A stack of three layers of electrons and holes

Fermions with the Coulomb interaction fill parallel planes, each with density 1/(πr_s²) and a neutralizing background in that plane, with no tunnelling. In Hartree units, we bound the ground-state energy per particle, ε, for d = 15, 30 and 100.

Layer | Height z | Charge | r_s | Flavours | Principal masses
1 | 0 | −1 | 40 | 2 | 2, 10
2 | d | 1 | 40 | 4 | 0.5, 2
3 | 2d | −1 | 30 | 1 | 1, 2

Bounds on ε are rounded outwards (lower ones down, upper ones up). Gaps and the trial's gain come from the printed numbers.

A layer with ν flavours has kinetic energy at least t = 1/(ν m r_s²), and its Fermi sea has the exchange energy −8/(3π√ν r_s), with m the masses' geometric mean and exchange reduced by the ellipse. From above, each layer is independently a sea, a polarized sea or a crystal (a polarized determinant of Gaussians on a triangular lattice). Let x be its share of the particles.

Layer | Share x | t | Exchange | Best state | Kinetic | Potential
1 | 9/34 | 0.0000699 | −0.0144 | crystal | 0.000983 | −0.02666
2 | 9/34 | 0.000156 | −0.0103 | crystal | 0.00216 | −0.02569
3 | 16/34 | 0.000786 | −0.0281 | crystal | 0.00273 | −0.03470
So Σxt = 0.000430 and ε ≤ −0.0280.

From below (Onsager, Lieb–Narnhofer), smear each charge of layer i, and its background, over a ball of radius Rᵢ, and let zᵢⱼ be the layers' distances. By Newton's theorem that can only lower repulsion, and leaves attraction alone if Rᵢ + Rⱼ ≤ zᵢⱼ. The smeared energy is positive, once the self-energies 3x/(5R) are added. A sheet's potential is −2πn|z|, so unsmearing the backgrounds costs xᵢ⟨|zᵢⱼ + h − h′| − zᵢⱼ⟩/r_s,j² for each ordered pair of layers, h and h′ being heights in their balls. Within a layer that's 18xR/(35r_s²). For hollow shells 3/5 and 18/35 become 1/2 and 2/3.

d = 15 | 1 | 2 | 3
R | 9.3 | 5.7 | 9.3
R/r_s | 0.23 | 0.14 | 0.31
self-energy | 0.017078 | 0.027864 | 0.030361
own background | 0.000791 | 0.000485 | 0.002501
Opposite charges about touch for 1–2 (9.3 + 5.7 ≤ 15) and 2–3 (5.7 + 9.3 ≤ 15). No two layers' balls overlap. So ε ≥ 0.000430 − 0.075303 − 0.003777, which certifies −0.0787.

d = 30 | 1 | 2 | 3
R | 18 | 12 | 18
R/r_s | 0.45 | 0.30 | 0.60
self-energy | 0.008824 | 0.013235 | 0.015686
own background | 0.001532 | 0.001021 | 0.004840
Opposite charges about touch for 1–2 (18 + 12 ≤ 30) and 2–3 (12 + 18 ≤ 30). No two layers' balls overlap. So ε ≥ 0.000430 − 0.037745 − 0.007393, which certifies −0.0448.

d = 100 | 1 | 2 | 3
R | 43 | 43 | 32
R/r_s | 1.1 | 1.1 | 1.1
self-energy | 0.003694 | 0.003694 | 0.008824
own background | 0.003659 | 0.003659 | 0.008605
No two layers' balls overlap. So ε ≥ 0.000430 − 0.016212 − 0.015923, which certifies −0.0318.

ε ≥ | d = 15 | d = 30 | d = 100
equal shells | −0.0706 (R = 7.5) | −0.0415 (R = 15) | −0.0334 (R = 30)
unequal shells | −0.0673 | −0.0406 | −0.0330
unequal balls | −0.0787 | −0.0448 | −0.0318
best gap/0.0284, the trial's gain over Σxt | 138% | 44% | 13%